Lowest level of a quantum-well structure with 450 meV barriers

In this cross-section the outer rectangles reach to infinity. The inner columns are 6, 3 and 5 nm wide, and the inner row is 5 nm high.

  1    2    3    4    5
  6   [7]  [8]  [9]  10
 11   12  [13]  14   15

Brackets mark the well material, with V = 0 and effective mass m = 0.025. Elsewhere V = 450 meV and m = 0.067. Bound the lowest level E of −∇·c∇ + V in the plane, where c = (38.1/m) meV·nm², and its binding energy below the continuum of the quantum wells. Where is the coarse lower bound's slack?

Bounds, including those on the binding energy, are rounded outwards (lower ones down, upper ones up). Gaps and binding energies come from the printed bounds.

In meV and nm, c = 1524 in the well and 568.7 outside. Motion along any one column or row costs at least that line's one-dimensional lowest level ε.

line | well widths | ε ≥
column 1, 6, 11 | no well | 450
column 2, 7, 12 | 5 nm | 136.2
column 3, 8, 13 | unbounded | 0
column 4, 9, 14 | 5 nm | 136.2
column 5, 10, 15 | no well | 450
row 1, 2, 3, 4, 5 | no well | 450
row 6, 7, 8, 9, 10 | 14 nm | 38.2
row 11, 12, 13, 14, 15 | 3 nm | 216.4

The outermost lines put the continuum's edge between 216.484 and 216.485. With ε as the potential along the other axis, and the smaller c throughout, the adiabatic bound is E ≥ 94.3 by columns and 121.9 by rows. Hard walls around a 14×5 nm rectangle give E ≤ 1524×221π²/4900 ≤ 678.4, too high to show binding.

Hersch's method gives each shared border its own number p, and adds p∫ψ² over that border to the energy on one side and −p∫ψ² on the other, which changes nothing in total. Each rectangle then separates into intervals with these Robin coefficients at their ends (c∂ψ/∂n + pψ = 0), and E is at least the lowest rectangle's level. The table gives each interval's two coefficients and its ground state, with rounded constants and coordinates measured within the rectangle, and adds up the exact levels, each rounded down.

rectangle | x ends: ground state | y ends: ground state | level ≥
1 | (open, −280): exp(0.492x) | (−300, open): exp(−0.528y) | 450 − 137.9 − 158.3 = 153.8
2 | (280, −10): sin(0.186x + 0.36) | (−420, open): exp(−0.739y) | 450 + 19.6 − 310.3 = 159.3
3 | (10, 20): cos(0.131x − 0.13) | (−420, open): exp(−0.739y) | 450 + 9.8 − 310.3 = 149.5
4 | (−20, 280): sin(0.202(5−x) + 0.39) | (−420, open): exp(−0.739y) | 450 + 23.1 − 310.3 = 162.8
5 | (−280, open): exp(−0.492x) | (−300, open): exp(−0.528y) | 450 − 137.9 − 158.3 = 153.8
6 | (open, −470): exp(0.827x) | (390, 300): sin(0.395y + 0.52) | 450 − 388.5 + 88.8 = 150.3
7 | (470, −60): sin(0.144x + 0.44) | (300, 420): cos(0.279y − 0.61) | 31.7 + 118.4 = 150.1
8 | (60, 80): cos(0.173x − 0.22) | (210, 420): cos(0.260y − 0.49) | 45.5 + 103.1 = 148.6
9 | (−80, 470): sin(0.156(5−x) + 0.47) | (270, 420): cos(0.273y − 0.58) | 36.9 + 113.6 = 150.5
10 | (−470, open): exp(−0.827x) | (380, 300): sin(0.394y + 0.53) | 450 − 388.5 + 88.1 = 149.6
11 | (open, −130): exp(0.229x) | (open, −390): exp(0.686y) | 450 − 29.8 − 267.5 = 152.7
12 | (130, −280): cosh(0.493x + 0.50) | (open, −300): exp(0.528y) | 450 − 138.5 − 158.3 = 153.2
13 | (280, 310): cos(0.343x − 0.49) | (open, −210): exp(0.138y) | 178.9 − 29.0 = 149.9
14 | (−310, 160): cosh(0.547(5−x) + 0.57) | (open, −270): exp(0.475y) | 450 − 170.0 − 128.2 = 151.8
15 | (−160, open): exp(−0.281x) | (open, −380): exp(0.668y) | 450 − 45.1 − 254.0 = 150.9

Hence E ≥ 148.6, set by rectangle 8. Subdividing tightens this. Each row below uses the optimal p on its grid for the lower bound, and Rayleigh–Ritz with piecewise biquadratic functions for the upper one. Those end in exponential tails.

parts per inner side | per open side | numbers p | lower | upper | gap/binding | time
1 | 1 | 22 | 150.5 | 168.7 | 30% | 7 ms
2 | 2 | 104 | 155.1 | 157.3 | 3.7% | 20 ms
4 | 4 | 448 | 155.99 | 156.55 | 0.93% | 50 ms
8 | 8 | 1856 | 156.30 | 156.46 | 0.27% | 0.2 s
16 | 17 | 8068 | 156.402 | 156.442 | 0.067% | 1.2 s

It binds by 60.042 to 60.083 meV (the table divides by the first), where the adiabatic bound allows 94.6 and the certificate 67.9.

With undivided rectangles, the best p makes all 15 levels equal, and their Lagrange multipliers act as probabilities. On the best trial state the 15 inequalities have a total slack of 156.442 − 150.5 ≈ 5.9. The shares, uncertified, are:

rectangle | multiplier | trial probability | slack
7 | 26.7% | 27.3% | 4.8%
8 | 22.2% | 23.9% | 0.8%
9 | 21.4% | 21.7% | 4.9%
13 | 14.6% | 10.9% | 12.3%
12 | 4.1% | 4.4% | 39.6%
14 | 3.7% | 3.8% | 32.2%
2 | 2.1% | 2.2% | 0.2%
3 | 1.7% | 1.9% | <0.1%
4 | 1.6% | 1.8% | 0.1%
10 | 0.9% | 0.9% | 0.8%
6 | 0.8% | 0.8% | 0.8%
15 | <0.1% | 0.1% | 1.3%
11 | <0.1% | 0.1% | 1.5%
the other two together | 0.2% | 0.2% | 0.7%